Free energy of a spin-3/2 Heisenberg cluster on a wheel of 5 spokes

Quantum spins a, b, c, d, e, f of size 3/2 have H = ΣJ S·S′ = a·b + a·c + a·d + a·e + a·f + b·c + b·f + c·d + d·e + e·f. With ħ and Boltzmann's constant 1, bound F = −T ln Z at T = 4.

Bounds are rounded outwards (lower ones down, upper ones up), and the gaps between them come from the printed numbers.

There are 4⁶ = 4096 states. With X = S(S + 1) = 15/4, the means mₙ of Hⁿ over them are m₁ = 0, m₂ = ΣJ²XX′/3 = (10×(15/4)²)/3 = 375/8 and, with five triangles, abc, abf, acd, ade and aef, m₃ = (2/3)ΣΠ(JX) − ΣJ³XX′/6 = (2/3)(5×3375/64) − (1125/8)/6 = 4875/32. Exact integer traces give the next ones as 213975/32, 3964125/64, 423424275/256, 25266637725/1024.

Adding angular momenta, b·(a + c + f) ≥ −33/4, (a·c + a·d + c·d) ≥ −21/4, (a·e + a·f + e·f) ≥ −21/4 and d·e ≥ −15/4, so H ≥ −45/2. Parallel spins give the ceiling 45/2.

Z/4096 is the mean over the spectrum of φ(x) = exp(−(1/4)x), whose derivatives alternate in sign. A Gauss, Radau or Lobatto rule replaces the spectrum by a few weighted nodes with the same first K moments. It fixes none, one or both of those two ends as nodes, and the others are the roots of an orthogonal polynomial. By Hermite's remainder it overestimates Z if it has a node at −45/2, and otherwise underestimates it.
K = 2: Radau gives (5/59) φ(−45/2) + (54/59) φ(25/12) ≈ 23.498 + 0.544, so F ≥ −45.991.
   Radau gives (54/59) φ(−25/12) + (5/59) φ(45/2) ≈ 1.54077 + 0.00031, so F ≤ −35.000.
K = 3: Lobatto gives (103/2607) φ(−45/2) + 0.9076 φ(−65/196) + (142/2685) φ(45/2) ≈ 10.95 + 0.99 + 0.0002, so F ≥ −43.191.
   Gauss, from the roots of 8x² − 26x − 375, gives 0.6155 φ((13 − √3169)/8) + 0.3845 φ((13 + √3169)/8) ≈ 2.381 + 0.044, so F ≤ −36.814.
K = 4: Radau, from the roots of 22720x² − 155644x − 894575, gives 0.0120788 φ(−45/2) + 0.71163 φ(−3.7236) + 0.276296 φ(10.574) ≈ 3.349 + 1.805 + 0.020, so F ≥ −39.846.
   Radau, from the roots of 16480x² + 28244x − 602075, gives 0.45856 φ(−6.962) + 0.52109 φ(5.248) + 0.020346 φ(45/2) ≈ 2.614 + 0.140 + 7×10⁻⁵, so F ≤ −37.323.
K = 5: Lobatto, from the roots of x² − 1.2262x − 37.509, gives 0.005188 φ(−45/2) + 0.55714 φ(−5.5420) + 0.4223 φ(6.768) + 0.01539 φ(45/2) ≈ 1.4385 + 2.2268 + 0.0778 + 0.0001, so F ≥ −38.551.
   Gauss, from the roots of x³ − 8.2783x² − 115.75x + 235.70, gives 0.30564 φ(−8.530) + 0.5933 φ(1.847) + 0.10101 φ(14.96) ≈ 2.5784 + 0.3739 + 0.0024, so F ≤ −37.604.
K = 6: Radau, from the roots of x³ − 12.49695x² − 86.84572x + 401.8066, gives 0.002060 φ(−45/2) + 0.401256 φ(−7.22408) + 0.5261 φ(3.410) + 0.07057 φ(16.31) ≈ 0.5712 + 2.4421 + 0.2243 + 0.0012, so F ≥ −37.972.
   Radau, from the roots of x³ − 0.208040x² − 101.914x − 59.1342, gives 0.20805 φ(−9.6847) + 0.57817 φ(−0.5829) + 0.20444 φ(10.48) + 0.0093425 φ(45/2) ≈ 2.342 + 0.669 + 0.015 + 3×10⁻⁵, so F ≤ −37.700.

Twenty traces took 13 s. Gaps are relative to −T ln 4096 − F, which is 4.47 at the last row's midpoint, and K = 11 is skipped.
K | F ≥ | F ≤ | gap
6 | −37.972 | −37.700 | 6.1%
7 | −37.799 | −37.730 | 1.5%
8 | −37.758 | −37.740 | 0.40%
9 | −37.7460 | −37.7427 | 0.074%
10 | −37.74409 | −37.74336 | 0.016%
12 | −37.743505 | −37.743482 | 0.00051%
13 | −37.7434882 | −37.7434853 | 6.5×10⁻⁵%
For the lower bound at K = 6, the bond-by-bond floor −75/2 gives −38.908, and the floor −14.87 from a certified diagonalization gives −37.813.

The susceptibility has χT = tr M²e^(−H/T)/Z, with M = ΣSᶻ. The same rules bound that trace, on the spectrum weighted by M², and it is divided by the opposite bound on Z. The mean of M² over all states is ΣX/3 = 15/2, that of M²H is (2/9)ΣJXX′ = 125/4, and higher powers of H give 2125/4, 25175/4, 7231625/64, 483383475/256. With K = 12:
T | F ≥ | F ≤ | χT ≥ | χT ≤
16 | −134.452 | −134.451 | 5.864 | 5.865
8 | −69.096 | −69.095 | 4.729 | 4.730
4 | −37.744 | −37.743 | 3.330 | 3.331
2 | −23.70 | −23.68 | 1.99 | 2.04
1 | −19.59 | −17.93 | 0.19 | 12.71